Two-electron density-matrix bounds for BiH₂ with H1–Bi–H2 at 135°, (7e, 6o)

The model geometry is C2v, with these bond lengths in Å: each Bi–H 1.80. Angle: H1–Bi–H2 90°. From there the angle H1–Bi–H2 is set to 135°. H is the Coulomb Hamiltonian of 7 electrons in the 6 natural orbitals of a ²B₁ CASSCF/def2-SVP (core potential on Bi) solution, with 9 inner orbitals (4 a₁, 1 a₂, 2 b₁, 2 b₂) kept full. This finite model is defined by its integrals in double precision, and its lower bounds say nothing about the continuum.

Orbitals (C2v labels; main atomic weights):
1 (a₁): Bi 6s
2 (b₂): σ(Bi–H); H 1s 54%, Bi 6p 44%
3 (a₁): σ(Bi–H); Bi 6p 54%, H 1s 45%
4 (b₁): Bi 6pπ
5 (a₁): σ*(Bi–H); H 1s 49%, Bi 6p 40%
6 (b₂): σ*(Bi–H); Bi 6p 54%, H 1s 45%

The determinant Φ with occupations |222100⟩ and unpaired spins up lies at −214.6422 hartree. E is H's lowest doublet eigenvalue, in millihartree (mEh) from there, and −E will be called the correlation energy. How closely does each positivity condition bound E, and what does it forbid?

Energy bounds are rounded outwards (lower ones down, upper ones up). The gaps and percentages that follow come from the printed numbers, and are rounded down where marked ≥.

⟨H⟩ is linear in the one- and two-electron density matrices (the moments), so its minimum under conditions that every state obeys is a lower bound, here certified in interval arithmetic. The minimizing moments are called the optimum. With annihilators a, occupations n = a†a and their total N, ⟨B†B⟩ ≥ 0 for any linear combination B of monomials aa (D), a†a† (Q) or a†a (G). For aaa (T1) or a†aa (T2), the three-electron terms cancel in ⟨B†B + BB†⟩ ≥ 0. With S_z = S = 1/2, the sum rules are ⟨X(N↑ − 4)⟩ = ⟨X(N↓ − 3)⟩ = ⟨XS₊⟩ = 0 for X = 1 or a†a. They fix 6 ↑↑, 12 ↑↓ and 3 ↓↓ electron pairs, and 1, 6 and 3 hole pairs. The 314 distinct moments fill blocks of these sizes.
operators | A₁ | A₂ | B₁ | B₂
D, Q, ΔS_z = 0 | 14 | 4 | 6 | 12
D, Q, ΔS_z = ±1 | 4 | 2 | 3 | 6
G, ΔS_z = 0 | 28 | 8 | 12 | 24
G, ΔS_z = ±1 | 14 | 4 | 6 | 12
T1, ΔS_z = ±1/2 | 27 | 18 | 17 | 28
T1, ΔS_z = ±3/2 | 4 | 6 | 4 | 6
T2, ΔS_z = ±1/2 | 99 | 54 | 57 | 96
T2, ΔS_z = ±3/2 | 27 | 18 | 17 | 28

H couples Φ by V = 123 mEh to a function with occupations |211111⟩ that lies Δ = 1047 above it, so those two alone reach about Δ/2 − √(V² + Δ²/4) = −14. Full CI (49 ²B₁ functions) gives a state Ψ with the leading weights |222100⟩ 0.940, |211111⟩ 0.022, |220120⟩ 0.014, |202120⟩ 0.0092, |202102⟩ 0.0037, |221110⟩ 0.0034 and occupations 1.997, 1.948, 1.938, 1.000, 0.076, 0.040. Ψ proves E ≤ −47.1608 and is numerically exact, so a lower bound's gap to that is its own slack. Among cheaper upper bounds, CISD (27 functions) gives −45.78 and CISDT (44 functions) gives −46.17, with excitations counted by orbital occupations.

In the ladder, Pauli caps each spin orbital at one electron. An eigenvalue is the least value of a condition's mean square over B with coefficients of norm 1, and the last column has those below −10⁻⁵ of the next two conditions, at each optimum.
conditions | E ≥ | gap | gap over −E | seconds | eigenvalues
D | −2550 | 2502.8392 | 5307% | 0.1 | Q −2.5, G −8.8
D+Pauli | −1368 | 1320.8392 | 2801% | 0.1 | Q −0.99, G −4.0
DQ | −78.5 | 31.3392 | 66% | 0.2 | G −0.19, T1 −0.086
DG | −54.11 | 6.9492 | 15% | 0.3 | Q −0.027, T1 −0.025
DQG | −49.31 | 2.1492 | 4.6% | 0.4 | T1 −0.0039, T2 −0.0060
DQG+T1 | −47.898 | 0.7372 | 1.6% | 0.6 | T2 −0.0011
DQG+T2 | −47.1688 | 0.0080 | 0.017% | 2.5 | –
DQG+T1+T2 | −47.1687 | 0.0079 | 0.017% | 2.9 | –

D alone lets orbital 2 [σ(Bi–H)] hold 3.47 electrons, and Pauli closes 47% of the D gap.

The D+Pauli optimum violates Q, for example on orbital 1 [Bi 6s]. For B = a†₁↑a†₁↓, B†B = (1−n₁↑)(1−n₁↓) = 1 − n₁↑ − n₁↓ + n₁↑n₁↓ has the mean 0.001 in Ψ, but −0.679 in that optimum. In all, Q closes 98% of the D+Pauli gap. Imposing this inequality alone gives E ≥ −1352, or 1.2% of the gain from Q.

The DQ optimum violates G, for example on orbital 4 [Bi 6pπ]. For B = a†₄↑a₄↓, B†B = (1−n₄↑)n₄↓ = n₄↓ − n₄↑n₄↓ has the mean 0.004 in Ψ, but −0.025 in that optimum. In all, G closes 93% of the DQ gap. Imposing this inequality alone gives E ≥ −76.9, or 5.5% of the gain from G.

The DG optimum violates Q, for example on orbitals 1 [Bi 6s], 3 [σ(Bi–H)] and 5 [σ*(Bi–H)]. Take B₁ = a†₅↑a†₅↓, B₂ = a†₃↑a†₃↓ and B₃ = a†₁↑a†₁↓.
rounded mean of | Ψ | DG
B₁†B₁ = (1−n₅↑)(1−n₅↓) = 1 − n₅↑ − n₅↓ + n₅↑n₅↓ | 0.949 | 0.943
B₂†B₂ = (1−n₃↑)(1−n₃↓) = 1 − n₃↑ − n₃↓ + n₃↑n₃↓ | 0.018 | 0.021
B₃†B₃ = (1−n₁↑)(1−n₁↓) = 1 − n₁↑ − n₁↓ + n₁↑n₁↓ | 0.001 | 0.004
B₁†B₂ = a₅↓a₅↑a†₃↑a†₃↓ = a†₃↑a†₃↓a₅↓a₅↑ | −0.118 | −0.136
B₁†B₃ = a₅↓a₅↑a†₁↑a†₁↓ = a†₁↑a†₁↓a₅↓a₅↑ | −0.009 | −0.044
B₂†B₃ = a₃↓a₃↑a†₁↑a†₁↓ = a†₁↑a†₁↓a₃↓a₃↑ | 0.002 | −0.004
For B = B₁ + 4B₂ + 4B₃, the last column gives ⟨B†B⟩ = 0.943 + 16×0.021 + 16×0.004 − 8×0.136 − 8×0.044 − 32×0.004 = −0.225, against 0.301 in Ψ. In all, Q closes 69% of the DG gap. Imposing this 3×3 block alone gives E ≥ −53.85, or 5.4% of the gain from Q. All of Q on these 3 orbitals gives E ≥ −53.40, or 15% of that gain.

The DQG optimum violates T1, for example on orbitals 3 [σ(Bi–H)] and 4 [Bi 6pπ]. For B = a₄↓a₄↑a₃↓ (braces are anticommutators), {B†, B} = n₃↓n₄↑n₄↓ + (1−n₃↓)(1−n₄↑)(1−n₄↓) = 1 − n₃↓ − n₄↑ − n₄↓ + n₃↓n₄↑ + n₃↓n₄↓ + n₄↑n₄↓ has the rounded mean 0.0000 in Ψ, but −0.0020 in that optimum. In all, T1 closes 66% of the DQG gap. Imposing this inequality alone gives E ≥ −49.25, or 4.2% of the gain from T1. All of T1 on these 2 orbitals gives E ≥ −49.25, or 4.2% of that gain.

The DQG optimum violates T2, for example on orbitals 2, 3 [σ(Bi–H)] and 5, 6 [σ*(Bi–H)]. Take B₁ = a†₃↑a₅↑a₂↓ and B₂ = a†₂↑a₆↑a₂↓.
rounded mean of | Ψ | DQG
{B₁†, B₁} = n₂↓(1−n₃↑)n₅↑ + (1−n₂↓)n₃↑(1−n₅↑) = n₃↑ − n₂↓n₃↑ + n₂↓n₅↑ − n₃↑n₅↑ | 0.0204 | 0.0219
{B₂†, B₂} = (1−n₂↑)n₂↓n₆↑ + n₂↑(1−n₂↓)(1−n₆↑) | 0.0103 | 0.0053
{B₁†, B₂} = −[n₂↓ + (1−n₂↓)]a†₂↑a†₅↑a₆↑a₃↑ = −a†₂↑a†₅↑a₆↑a₃↑ | −0.0126 | −0.0129
In the last column the cross term's size exceeds the Cauchy–Schwarz limit √(0.0219×0.0053) = 0.0108. For B = B₁ + 2B₂, ⟨B†B + BB†⟩ = 0.0219 + 4×0.0053 − 4×0.0129 = −0.0085, against 0.0112 in Ψ. In all, T2 closes 99.6% of the DQG gap. Imposing this 2×2 block alone gives E ≥ −49.28, or 1.4% of the gain from T2. All of T2 on these 4 orbitals gives E ≥ −48.639, or 31% of that gain.

The DQG+T1 optimum violates T2, for example on orbitals 1 [Bi 6s], 3 [σ(Bi–H)] and 4 [Bi 6pπ]. Take B₁ = a†₁↑a₄↓a₄↑ and B₂ = a†₃↑a₄↓a₄↑.
rounded mean of | Ψ | DQG+T1
{B₁†, B₁} = (1−n₁↑)n₄↑n₄↓ + n₁↑(1−n₄↑)(1−n₄↓) = n₁↑ − n₁↑n₄↑ − n₁↑n₄↓ + n₄↑n₄↓ | 0.00000 | 0.00025
{B₂†, B₂} = (1−n₃↑)n₄↑n₄↓ + n₃↑(1−n₄↑)(1−n₄↓) | 0.00000 | 0.00024
{B₁†, B₂} = −[n₄↑n₄↓ − (1−n₄↑)(1−n₄↓)]a†₃↑a₁↑ = (1 − n₄↑ − n₄↓)a†₃↑a₁↑ | 0.00000 | −0.00041
In the last column the cross term's size exceeds the Cauchy–Schwarz limit √(0.00025×0.00024) = 0.00024. For B = B₁ + B₂, ⟨B†B + BB†⟩ = 0.00025 + 0.00024 − 2×0.00041 = −0.00033, against 0.00000 in Ψ. In all, T2 closes 99% of the DQG+T1 gap. Imposing this 2×2 block alone gives E ≥ −47.896, or 0.3% of the gain from T2. All of T2 on these 3 orbitals gives E ≥ −47.896, or 0.3% of that gain.

The optima's moments, here and above, are uncertified. In this selection, n with no arrow counts both spins, and S is an orbital's spin.
rounded mean of | Ψ | DQG+T1+T2 | DQG+T1 | DQG | DQ
n₁ | 1.997 | 1.997 | 1.997 | 1.994 | 1.972
n₂ | 1.948 | 1.948 | 1.949 | 1.950 | 1.921
n₃ | 1.938 | 1.938 | 1.935 | 1.931 | 1.918
n₄ | 1.000 | 1.000 | 1.001 | 1.004 | 1.042
n₅ | 0.076 | 0.076 | 0.078 | 0.081 | 0.089
n₆ | 0.040 | 0.040 | 0.040 | 0.041 | 0.060
a†₅↑a†₅↓a₃↓a₃↑ | −0.118 | −0.118 | −0.117 | −0.127 | −0.128
a†₅↑a†₅↓a₂↓a₂↑ | −0.094 | −0.094 | −0.092 | −0.088 | −0.141
a†₆↑a†₆↓a₂↓a₂↑ | −0.063 | −0.063 | −0.065 | −0.074 | −0.096
S₂·S₃ | −0.016 | −0.016 | −0.016 | −0.015 | −0.018
S₅·S₆ | −0.016 | −0.016 | −0.016 | −0.015 | −0.016

So −47.1687 ≤ E ≤ −47.1608. CISD provably holds at least 45.78/49.31 ≥ 92.8% of the correlation energy by DQG, and 45.78/47.1687 ≥ 97.0% by DQG+T1+T2.